Nine impenetrable particles of unequal masses

Point particles of masses 3, 1, 3, 3, 1, 6, 1, 4 and 3 keep that order in a hard box of length 1. H = −Σ(1/mᵢ)∂ᵢ², and ψ vanishes at every contact, so this is a billiard in a 9-simplex. Bound its ground energy E, in units of π².

Bounds are rounded outwards (lower ones down, upper ones up). Percentages come from the printed bounds.

Equal masses m are free fermions with E = 285/m, and adding mass lowers E, so 95/2 ≤ E ≤ 285.

Let s₀, …, s₉ be the gaps. Their product φ is positive, and its local energy Hφ/φ, whose minimum is a lower bound (Barta), is 2/(3s₀s₁) + 2/(s₁s₂) + 2/(3s₂s₃) + 2/(3s₃s₄) + 2/(s₄s₅) + 1/(3s₅s₆) + 2/(s₆s₇) + 1/(2s₇s₈) + 2/(3s₈s₉). Apply AM–GM with the weights (5, 7, 4, 3, 8, 1, 8, 2, 6)/44. The resulting monomial is least at s = (5, 12, 11, 7, 11, 9, 9, 10, 8, 6)/88, so π²E ≥ 8×44³/(5⁵·6⁷·7¹⁴·8²⁶·9²¹·10¹⁰·11²²·12¹⁶·15⁵·18⁶)^(1/44), or E ≥ 85.65.

Dropping the kinetic energy of every (k + 1)-th particle turns it into a wall that may stand anywhere. A block between walls costs e/length², and by Hölder the blocks together cost at least (Σ∛e)³. Unequal blocks are triangles and tetrahedra, certified by finite elements. Their e and all cube roots are rounded down.

k | frozen particles | blocks' masses and e | cost
1 | 1, 3, 5, 7, 9 | (1) 1; (3) 1/3; (6) 1/6; (4) 1/4 | (1 + 0.693 + 0.550 + 0.629)³ ≥ 23.68
1 | 2, 4, 6, 8 | (3) 1/3; (3) 1/3; (1) 1; (1) 1; (3) 1/3 | (0.693 + 0.693 + 1 + 1 + 0.693)³ ≥ 67.86
2 | 1, 4, 7 | (1, 3) 3.111; (1, 6) 2.475; (4, 3) 1.450 | (1.459 + 1.352 + 1.131)³ ≥ 61.25
2 | 2, 5, 8 | (3) 1/3; (3, 3) 5/3; (6, 1) 2.475; (3) 1/3 | (0.693 + 1.185 + 1.352 + 0.693)³ ≥ 60.37
2 | 3, 6, 9 | (3, 1) 3.111; (3, 1) 3.111; (1, 4) 2.812 | (1.459 + 1.459 + 1.411)³ ≥ 81.12
3 | 1, 5, 9 | (1, 3, 3) 7.330; (6, 1, 4) 5.466 | (1.942 + 1.761)³ ≥ 50.77
3 | 2, 6 | (3) 1/3; (3, 3, 1) 7.330; (1, 4, 3) 6.896 | (0.693 + 1.942 + 1.903)³ ≥ 93.45
3 | 3, 7 | (3, 1) 3.111; (3, 1, 6) 5.925; (4, 3) 1.450 | (1.459 + 1.809 + 1.131)³ ≥ 85.12
3 | 4, 8 | (3, 1, 3) 7.028; (1, 6, 1) 9.806; (3) 1/3 | (1.915 + 2.140 + 0.693)³ ≥ 107.0

Each particle moves in k of its k + 1 rows, so E ≥ 23.68 + 67.86 ≥ 91.54, E ≥ (61.25 + 60.37 + 81.12)/2 ≥ 101.3 and E ≥ (50.77 + 93.45 + 85.12 + 107.0)/3 ≥ 112.1. From above, try Πsᵃ, with a power a for each gap.

gap | adjacent Σ1/m | a | Σ(1/m)/(2a − 1) | mean s
s₀ | 1/3 | 1 | 1/3 | 3/37 = 0.081
s₁ | 1/3 + 1 = 4/3 | 3/2 | 2/3 | 4/37 = 0.108
s₂ | 1 + 1/3 = 4/3 | 3/2 | 2/3 | 4/37 = 0.108
s₃ | 1/3 + 1/3 = 2/3 | 5/4 | 4/9 | 3.5/37 = 0.095
s₄ | 1/3 + 1 = 4/3 | 3/2 | 2/3 | 4/37 = 0.108
s₅ | 1 + 1/6 = 7/6 | 3/2 | 7/12 | 4/37 = 0.108
s₆ | 1/6 + 1 = 7/6 | 3/2 | 7/12 | 4/37 = 0.108
s₇ | 1 + 1/4 = 5/4 | 3/2 | 5/8 | 4/37 = 0.108
s₈ | 1/4 + 1/3 = 7/12 | 5/4 | 7/18 | 3.5/37 = 0.095
s₉ | 1/3 | 1 | 1/3 | 3/37 = 0.081

With Σ(2a + 1) = 37 and the fourth column's sum, Dirichlet's integral gives π²E ≤ 36×35×(127/24)/4. A polynomial factor improves on it:

degree | terms | E ≤ | excess over 112.1 | time
0 | 1 | 168.9 | 51% | 4 ms
1 | 10 | 166.9 | 49% | 5 ms
2 | 55 | 152.4 | 36% | 8 ms
3 | 220 | 148.6 | 33% | 70 ms

So 112.1 ≤ E ≤ 148.6, where the lower bound is that of k = 3. The last trial state has the mean gaps (0.074, 0.114, 0.114, 0.093, 0.114, 0.110, 0.109, 0.111, 0.087, 0.074).